Ground-state positivity for a compass model in a field on a strip of three triangles

Each site has a spin ½ with Pauli matrices X, Y, Z, and a string is a product of these. Without a trial state, bound ⟨O⟩ from below in every ground state, for
  H = −Z₁Z₂ − X₁X₃ − Y₂Y₃ − X₂X₄ − Z₃Z₄ − Z₃Z₅ − X₄X₅ − 2X₁ − 2X₂ − 2X₃ − 2X₄ − 2X₅
    O = X₅

Lower bounds are rounded down. Percentages come from the rounded numbers as printed.

No operator A can lower a ground state's energy E₀, so ⟨A†[H, A]⟩ = ⟨A†(H − E₀)A⟩ ≥ 0. Write Re for the Hermitian part. Squares have nonnegative means in any state. Take
  A₁ = 5Y₅ + 7iZ₅
    [H, A₁] = 10iZ₃X₅ − 10iX₄Z₅ − 14X₄Y₅ − 20iZ₅ − 28Y₅
    Re(A₁†[H, A₁]) = −280 + 50Z₃Z₅ + 148X₄X₅ − 140X₄ + 296X₅
  A₂ = 4 − 3X₅ − 3Z₃Z₅ − 3X₄X₅ + 2iZ₃Y₅ + 2X₄
    A₂†A₂ = 51 − 48X₅ − 12Z₃Z₅ − 36X₄X₅ + 34X₄
Let W = 10Re(A₁†[H, A₁]) + 41A₂†A₂, and compare it with O term by term:
operator | coefficient in W | in 992·O
X₅ | 10·296 + 41·(−48) = 992 | 992
Z₃Z₅ | 10·50 + 41·(−12) = 8 | 0
X₄X₅ | 10·148 + 41·(−36) = 4 | 0
X₄ | 10·(−140) + 41·34 = −6 | 0
1 | 10·(−280) + 41·51 = −709 | 0
So 992·O = W + 709 − 8Z₃Z₅ − 4X₄X₅ + 6X₄. As ⟨W⟩ ≥ 0 and no string's mean exceeds 1 in size, ⟨O⟩ ≥ (709 − 8 − 4 − 6)/992 = 691/992 ≥ 0.6965.

Numerically (uncertified) the mean is 0.986, of which the bound proves 71%.